Bounds on the spin states of a linear bridge between two e_g¹ ions

The cluster has five orbitals and four electrons, with model parameters in eV:
- ion A: orbitals z² and x²−y² at ε = −1, with x²−y² raised by 1; U = 8, J = 1
- ligand L: orbital z at ε = −4; U = 4
- ion B: orbitals z² and x²−y² at ε = −1, with z² raised by 1; U = 8, J = 1
Each atom has Σ εᵢnᵢ + U Σ nᵢ↑nᵢ↓, plus Kanamori's (U − 5J/2)nᵢnⱼ − 2J Sᵢ·Sⱼ + J(c†ᵢ↑c†ᵢ↓cⱼ↓cⱼ↑ + h.c.) for each pair of its orbitals. The hopping −t Σσ (c†ᵢσ cⱼσ + h.c.) has t = 1.5 for A(z²)–L(z) and B(z²)–L(z).

E(S) is this finite model's lowest energy with total spin S, measured from −6 eV, the rounded minimum without hopping. Which spin is lowest, and how much of the Hilbert space does a proof need?

Bounds are rounded outwards (lower ones down, upper ones up, after a tiny safety margin that can shift even round values). Unless stated otherwise, differences and percentages come from the printed numbers.

Write n(s) for an atom with n electrons and spin s. The atomic multiplets used below are
- A: 0(0) at 0; 1(1/2) at −1; 2(0) at 5.586 and 8.414; 3(1/2) at 18
- L: 0(0) at 0; 1(1/2) at −4; 2(0) at −4
- B: 1(1/2) at −1; 2(1) at 4; 2(0) at 6; 3(1/2) at 18

Sort the states of spin S into classes by the multiplet on each atom. If a state's parts have lengths xₖ, then ⟨H⟩ ≥ Σ fₖxₖ² − 2Σ τₖₗxₖxₗ, where fₖ is class k's atomic energy and τₖₗ, for l < k, is the norm of the hopping between two classes. So this comparison matrix's lowest eigenvalue bounds E(S) from below. H also conserves the parity of the electron count in each of {A(z²), L(z), B(z²)}, A(x²−y²) and B(x²−y²), so each parity sector can have its own matrix, and E(S) is at least the least of their bounds. Numerically a lowest state lies in (odd, even, odd) for S = 0 and 1. There the matrix has 11 classes for S = 0 and 11 classes for S = 1.

class | A L B | f | τ to earlier rows, S = 0 | τ to earlier rows, S = 1 | x² at the bound, S = 1 | true weight
1 | 1(1/2) 2(0) 1(1/2) | 0 | – | – | 0.824 | 0.848
2 | 1(1/2) 1(1/2) 2(1) | 5 | 1.84 to 1 | 1.84 to 1 | 0.114 | 0.096
3 | 0(0) 2(0) 2(1) | 6 | no such state | 2.12 to 2 | 0.010 | 0.004
4 | 2(0) 1(1/2) 1(1/2) | 6.586 | 1.39 to 1 | 1.39 to 1 | 0.030 | 0.031
5 | 1(1/2) 1(1/2) 2(0) | 7 | 1.06 to 1 | 1.06 to 1 | 0.015 | 0.016
6 | 0(0) 2(0) 2(0) | 8 | 2.12 to 5 | no such state | – | –
7 | 2(0) 1(1/2) 1(1/2) | 9.414 | 0.574 to 1 | 0.574 to 1 | 0.003 | 0.003
8 | 2(0) 0(0) 2(1) | 15.586 | no such state | 1.96 to 2, 1.50 to 4 | 0.003 | 0.001
9 | 2(0) 0(0) 2(0) | 17.586 | 1.50 to 4, 1.96 to 5 | no such state | – | –
10 | 2(0) 0(0) 2(1) | 18.414 | no such state | 0.812 to 2, 1.50 to 7 | 0.0003 | 0.0002
11 | 0(0) 1(1/2) 3(1/2) | 20 | 1.50 to 6 | 1.50 to 3 | 0.00009 | 0.00004
12 | 2(0) 0(0) 2(0) | 20.414 | 0.812 to 5, 1.50 to 7 | no such state | – | –
13 | 1(1/2) 0(0) 3(1/2) | 23 | 1.84 to 2, 1.06 to 5, 1.50 to 11 | 1.84 to 2, 1.06 to 5, 1.50 to 11 | 0.001 | 0.0009
14 | 3(1/2) 0(0) 1(1/2) | 23 | 0.574 to 4, 1.39 to 7 | 0.574 to 4, 1.39 to 7 | 0.00005 | <10⁻⁵

With their entries unrounded, the matrices' lowest eigenvalues are at least −1.035 and −1.126. Next, keep all states below a cut in f. Alone they give an upper bound. Keeping their coupling to the rest, whose own block is replaced by floors from its comparison matrix, gives a lower bound. For S = 1 the cuts keep 1, 4, 8, 24 and 29 of 45 states. The last row is a verified diagonalization, and the others took 0.2 s in all.

method | E(0) | E(1)
classes by charge alone | ≥ −1.668 | ≥ −1.690
classes by multiplet | ≥ −1.035 | ≥ −1.126
classes by multiplet and parity | ≥ −1.035 | ≥ −1.126
cut at 1 eV | [−1.035, 0.001] | [−1.126, 0.001]
cut at 3 eV | [−1.035, 0.001] | [−1.126, 0.001]
cut at 6 eV | [−1.035, −0.602] | [−1.126, −0.602]
cut at 10 eV | [−1.034, −0.997] | [−1.057, −1.009]
cut at 16 eV | [−1.034, −0.997] | [−1.057, −1.032]
all states | [−1.0338, −1.0337] | [−1.0567, −1.0566]

For S = 1 the multiplet bound in the sector shown misses the last row's upper end by 0.0694 eV, or 6.6% of |E(1)|, which measures the gain from hopping. Making the true state's couplings between classes all negative accounts for 2% of the unrounded slack; that part is interference around loops of classes. The ground state is a triplet, as the same diagonalization puts the spins not shown at or above 4.70 eV, and the singlet is 22.8 to 23.0 meV higher. Given its upper bound, the rows down to classes by multiplet already exclude the other spin shown.

With every hopping scaled, the bound by multiplet and parity and a numerical eigenvector give these brackets.

factor | E(0) | E(1) | width/|E(1)|
0.25 | [−0.07200, −0.07198] | [−0.07253, −0.07212] | 0.57%
0.5 | [−0.28079, −0.28069] | [−0.2887, −0.2826] | 2.2%
1.5 | [−2.1133, −2.1088] | [−2.413, −2.188] | 10%
2 | [−3.60125, −3.60124] | [−4.011, −3.594] | 12%